N-representability conditions beyond T1 and T2: 7 electrons in 6 orbitals of NF⁺ at 1.40 Å

NF⁺, with its nuclei 1.40 Å apart along z. We keep 7 electrons in 6 localized ROHF/cc-pVDZ orbitals of the doublet, and freeze the other 8. Filled in the mean field: 1 = s(N), 2 = σ(N–F), 3 = px(F). Half filled: 4 = px(N). Empty: 5 = py(N), 6 = σ*(N–F).

H = Σ h_pq E_pq + ½ Σ (pq|rs)(E_pq E_rs − δ_qr E_ps), where E_pq = a_p†a_q + b_p†b_q, and a and b annihilate up and down electrons. Our bounds are for this finite model, defined by these rounded integrals, with h_pq = h_qp, (pq|rs) = (qp|rs) = (rs|pq) and all others zero. All energies are in millihartree.
h11 = −4405, h22 = −5095, h33 = −4354, h44 = −4173, h55 = −4139, h66 = −4201, h12 = −286, h16 = −207, h26 = 61, h34 = −27
(11|11) = 772, (11|22) = 489, (11|33) = 330, (11|44) = 710, (11|55) = 673, (11|66) = 555, (22|22) = 824, (22|33) = 685, (22|44) = 550, (22|55) = 543, (22|66) = 728, (33|33) = 880, (33|44) = 398, (33|55) = 404, (33|66) = 618, (44|44) = 761, (44|55) = 651, (44|66) = 589, (55|55) = 687, (55|66) = 575, (66|66) = 706
(12|12) = 31, (13|13) = 6, (14|14) = 135, (15|15) = 126, (16|16) = 68, (23|23) = 45, (24|24) = 21, (25|25) = 19, (26|26) = 230, (34|34) = 50, (35|35) = 6, (36|36) = 28, (45|45) = 35, (46|46) = 33, (56|56) = 31
(11|12) = −19, (11|16) = −59, (11|26) = 160, (11|34) = 79, (22|12) = 44, (22|16) = 82, (22|26) = −78, (22|34) = −28, (33|12) = 11, (33|16) = 67, (33|26) = −210, (33|34) = −122, (44|12) = 20, (44|16) = 8, (44|26) = 143, (44|34) = 78, (55|12) = 17, (55|16) = 9, (55|26) = 117, (55|34) = 52, (66|12) = 24, (66|16) = 48, (66|26) = −24, (66|34) = −11
(12|16) = 42, (12|26) = 22, (12|34) = 7, (13|14) = 26, (13|23) = 2, (13|24) = 7, (13|36) = 4, (13|46) = 7, (14|23) = 18, (14|24) = 21, (14|36) = 6, (14|46) = 26, (15|25) = 18, (15|56) = 23, (16|26) = −17, (16|34) = −9, (23|24) = 6, (23|36) = −27, (23|46) = 19, (24|36) = 10, (24|46) = 23, (25|56) = 19, (26|34) = 87, (35|45) = 6

We want a narrow window on the energy E of the lowest doublet. What should we reach for if even the three-index conditions T1 and T2 aren't enough? The variational 2-RDM (two-electron reduced density matrix) lower bound, or bootstrap, is a semidefinite program. Its unknowns are the one- and two-body moments (expectation values), and it minimizes ⟨H⟩ under conditions that the true state meets. The moments that it finds, the minimizer, need not be those of any state. They can be taken real, and averaged over spin rotations and the changes of orbitals' signs that leave H unchanged. For an open shell, averaging over rotations makes the program smaller but the bound weaker. We start with the sum rules ⟨N⟩ = 7, ⟨E_pq N⟩ = 7⟨E_pq⟩ and ⟨S²⟩ = ¾, and with ⟨O†O⟩ ≥ 0 for every O that removes two electrons (the P condition), adds two (Q) or moves one (G). Once we have added the three-index conditions, we set a target for the gap. At each step we try several further conditions, and keep the cheapest that meets the target, or else the cheapest that gains at least two thirds as much as the best.

For orbital 1, say, α1 = a1†a1, β1 = b1†b1, n1 = E11, m1 = 2 − n1, q1 = n1 − 1, S1 is its spin, and s1 projects on single occupation. A configuration lists the number of electrons in each orbital. The upper bound comes from a trial state, here the lowest doublet eigenvector, at −20531.037. Its main configurations, with their weights rounded down, are 222010 83.1%, 221110 9.1%, 211111 3.2%, 022210 1.2%, 202012 1.1%, 121111 0.74%. Numbers are computed in floating point unless they are called proved. Proved bounds are rounded outwards. Unproved energies and gains can be off by 1 in their last digit, as we round them so that they add up. Working uses the printed numbers, an expectation value given without working uses the unrounded moments, and a 0 may be a small number rounded.

P, Q and G give −20548.824, which leaves a gap of 17.787. We show a few of the moments, rounded, in units of 10⁻³. We mostly pick ones that differ a lot from the trial state's, or that a test below depends on.
moment | meaning | trial state | minimizer
n4 | electrons in px(N) | 170 | 260
q5 | excess electrons in py(N) | 0 | −40
q5n6 | excess electrons in py(N) times electrons in σ*(N–F) | 0 | 37
S3·S5 | spin correlation of px(F) and py(N) | −25 | −76
S4·S5 | spin correlation of px(N) and py(N) | 20 | 60
E61 | an electron from s(N) to σ*(N–F) | 77 | 72
E62 | an electron from σ(N–F) to σ*(N–F) | −99 | −106
Against the trial state, the minimizer changes the terms of H that move no electrons by +25.42. Among the others, it saves most on moving an electron from σ(N–F) to σ*(N–F) (−8.77), then an electron from s(N) to σ*(N–F) (−7.72), then a pair from σ(N–F) to σ*(N–F) (−6.75).

Erdahl's T1 condition is ⟨O†O + OO†⟩ ≥ 0 for any sum O of products of three annihilators. The three-body terms cancel. T2 is like T1, but for products of a creator followed by two annihilators. The negative eigenvalues of the whole T1 matrix, over spin orbitals, add up to −395 in those units, with most weight on products of the orbitals 146 (14%), 145 (9%), 345 (7%) and 344 (7%). Those of T2 add up to −1277, led by 3†35 (4%), 2†14 (4%), 4†26 (4%) and 6†26 (3%).

To find the numbered tests, we scan thousands of simple inequalities at the minimizer, and pick a few that it breaks, favouring short ones with a large estimated gain. For contrast, we sometimes add one that it meets.

(1) X = α5 + β5 − α6 takes integer values, so X(X − 1) ≥ 0.
⟨½X(X − 1)⟩ = ⟨α6 + α5β5 − α5α6 − β5α6⟩ = 44 + 1 − 29 − 32 = −16, which is impossible. The trial state gives 0.

(2) An orbital that is empty or doubly occupied acts as a spin ½ (Anderson's pseudospin), which adding a pair flips. W = ¼[(n5 − 1)(n6 − 1) − (E56² + E65²)] is a product of the pseudospins of py(N) and σ*(N–F). It is ¼ or −¾ if neither is singly occupied, and otherwise 0. So W ≤ ¼(1 − s5).
⟨¼(1 − s5) − W⟩ = ⟨¼ + ¼ q5 − ¼ s5 − ¼ q5n6 + ½ E65²⟩ = 250 + ¼(−40) − ¼(957) − ¼(37) + ½(0) = −8.5, which is impossible. The trial state gives 0.

T2′ extends T2 by letting each of its two squares add its own single annihilators, on any of the same orbitals, to O.
Adding all of T1, which costs 2695, leaves 10.451. Adding all of T2′ as well, which costs 30201, leaves 1.642.

Step 1. Together they give −20532.679, which leaves a gap of 1.642. We set a target of 0.2. The unit is now 10⁻⁴.
moment | meaning | trial state | minimizer
q5 | excess electrons in py(N) | 0 | −89
s5 | py(N) singly occupied | 10000 | 9891
S3·S4 | spin correlation of px(F) and px(N) | −927 | −938
S3·S5 | spin correlation of px(F) and py(N) | −253 | −343
E62² | a pair from σ(N–F) to σ*(N–F) | −1963 | −2028
Against the trial state, the minimizer changes the terms of H that move no electrons by +3.15. Among the others, it saves most on moving a pair from σ(N–F) to σ*(N–F) (−1.49), then two electrons from σ(N–F) and px(F) to px(N) and σ*(N–F) (−0.99), then an electron from s(N) to σ(N–F) (−0.72).

(3) While px(F) holds one electron, the other orbitals have spin 0 or 1, to make ½ in all. Then S3·S = ½(S² + S3² − (S − S3)²) is ¾ or −¼. So S3·S ≥ −¼ s3.
⟨S3·S⟩ = ⟨¾ s3 + S1·S3 + S2·S3 + S3·S4 + S3·S5 + S3·S6⟩ = ¾(1355) + 6 + (−50) + (−938) + (−343) + 35 ≈ −274
⟨¼ s3 + S3·S⟩ = ¼(1355) + (−274) ≈ 65, so it holds. The trial state gives 134.

(4) W = 2 S3·S4 + S3·S5 vanishes unless px(F) has an unpaired electron. If only orbital 4 has one too, W ≥ −3/2, and if only 5 has, W ≥ −¾. If both have, W is ¾ in the quartet and −¾ ± ½√3 in the doublets. So, rounding down, W ≥ −(13/8) s3.
⟨(13/8) s3 + 2 S3·S4 + S3·S5⟩ = (13/8)(1355) + 2(−938) + (−343) ≈ −17.1, which is impossible. The trial state gives 43.

We can ask that a few orbitals have a positive reduced density matrix, with only the electron numbers and spins that the other orbitals can complete. Its higher moments are new unknowns, shared with any other condition on those orbitals. Three-positivity is ⟨O†O⟩ ≥ 0 for every O with terms of degree one and three, with the three-body moments as new unknowns.
A condition's cost is its number of Lagrange multipliers: one for an equation or inequality, and r(r + 1)/2 for each spin block with r rows, which makes 2034 for P, Q and G. Its least eigenvalue is that of its matrix at the current minimizer, in the moments' units, with a row for each distinct product of operators. Its gain is the rise in the bound when we add it and solve again. A density matrix has a row for each allowed state. Higher moments are chosen to make the least eigenvalue as large as possible, even where kept conditions share them.
To search for good orbitals for a type and size of condition, we find its least eigenvalue on up to 20 sets, and try those where it is lowest. Other candidates may just take the orbitals of a numbered test.
condition | cost | least eigenvalue | gain
density matrix of {3,4,5} | 104 | −0.71 | 0.055
(4) for every choice of orbitals | 120 | – | 0.015
density matrix of {1,3,4,5} | 846 | −0.43 | 0.062
density matrix of {2,3,4,6} | 846 | −0.42 | 0.580
density matrix of {3,4,5,6} | 846 | −0.32 | 0.102
density matrices of all triples | 2080 | −0.71 | 0.058
three-positivity on {2,3,4,5} | 5732 | −6.6 | 0.081
three-positivity on {1,2,3,4,6} | 21330 | −8.3 | 1.078
three-positivity on {2,3,4,5,6} | 21330 | −11 | 0.599
We keep three-positivity on {1,2,3,4,6}, and the gap falls to 0.564.

Step 2.
moment | meaning | trial state | minimizer
m3 | holes in px(F) | 1437 | 1428
q5 | excess electrons in py(N) | 0 | −132
s5 | py(N) singly occupied | 10000 | 9850
S3·S5 | spin correlation of px(F) and py(N) | −253 | −320
E51² | a pair from s(N) to py(N) | 0 | −45

(5) W = 8 S3·S4 + 3 S3·S5 vanishes unless px(F) has an unpaired electron. If only orbital 4 has one too, W ≥ −6, and if only 5 has, W ≥ −9/4. If both have, W is 11/4 in the quartet and −25/4 or ¾ in the doublets. So W ≥ −(25/4) s3.
⟨(25/4) s3 + 8 S3·S4 + 3 S3·S5⟩ = (25/4)(1316) + 8(−924) + 3(−320) = −127, which is impossible. The trial state gives 93. Mixing in 127/220 ≈ 58% of the trial state would repair it, so alone it can close at most that much of the gap.

The Brillouin conditions are ⟨[H, E_pq]⟩ = 0, which holds in any eigenstate.
condition | cost | least eigenvalue | gain
(5) alone | 1 | – | 0.070
Brillouin conditions | 15 | – | 0.000
density matrix of {3,4,5} | 104 | −0.93 | 0.099
density matrix of {1,3,4,5} | 846 | −0.67 | 0.170
density matrix of {2,3,4,5} | 846 | −0.39 | 0.224
density matrix of {3,4,5,6} | 846 | −0.44 | 0.206
three-positivity on {2,3,4,5} | 5732 | −7.9 | 0.168
three-positivity on {1,2,3,4,5} | 21330 | −8.7 | 0.210
three-positivity on {2,3,4,5,6} | 21330 | −12 | 0.282
The last addition has raised the gain of the density matrix of {3,4,5} from 0.055 to 0.099. We keep the density matrix of {2,3,4,5}, and the gap falls to 0.340.

Step 3.
moment | meaning | trial state | minimizer
q5 | excess electrons in py(N) | 0 | −34
s5 | py(N) singly occupied | 10000 | 9956
S2·S5 | spin correlation of σ(N–F) and py(N) | 10 | −18
E21 | an electron from s(N) to σ(N–F) | 244 | 249
E61 | an electron from s(N) to σ*(N–F) | 766 | 762

condition | cost | least eigenvalue | gain
density matrix of {1,2,6} | 104 | 0.02 | 0.004
density matrix of {1,2,4,6} | 846 | −0.01 | 0.026
density matrix of {1,2,5,6} | 846 | −0.03 | 0.043
density matrix of {1,3,4,5} | 846 | −0.01 | 0.023
three-positivity on {2,3,4,6} | 5732 | 0.08 | 0.000
three-positivity on {1,2,3,5,6} | 21330 | −1.0 | 0.122
three-positivity on {1,2,4,5,6} | 21330 | −1.1 | 0.149
three-positivity on {2,3,4,5,6} | 21330 | −0.46 | 0.065
The last addition has cut the gain of the density matrix of {1,3,4,5} from 0.170 to 0.023. We keep three-positivity on {1,2,4,5,6}, and the gap falls to 0.191.

These three additions cost 43506, and meet the target. Leaving out each addition in turn would lose 1.198, 0.252 and 0.149. With our additions but without T2′, the gap would be 0.260. For the member of the multiplet with Sz = S, which S₊ annihilates, instead of the average over rotations, P, Q, G, T1 and T2′ alone would leave 0.766.

For the conditions that we kept, the Lagrange multipliers write H as a constant plus terms with nonnegative expectation values (a sum-of-squares certificate, too long to print). Rounding them and the trial state, checking in exact arithmetic and rounding the result outwards proves −20531.229 ≤ E ≤ −20531.036.
Evaluating the certificate in the trial state shows where the remaining gap is, rounded so as to add up: 0.001 in Q, 0.001 in all of T1, 0.045 in all of T2′, 0.056 in three-positivity on {1,2,3,4,6}, 0.013 in the density matrix of {2,3,4,5} and 0.075 in three-positivity on {1,2,4,5,6}. The other conditions have under 0.001 each.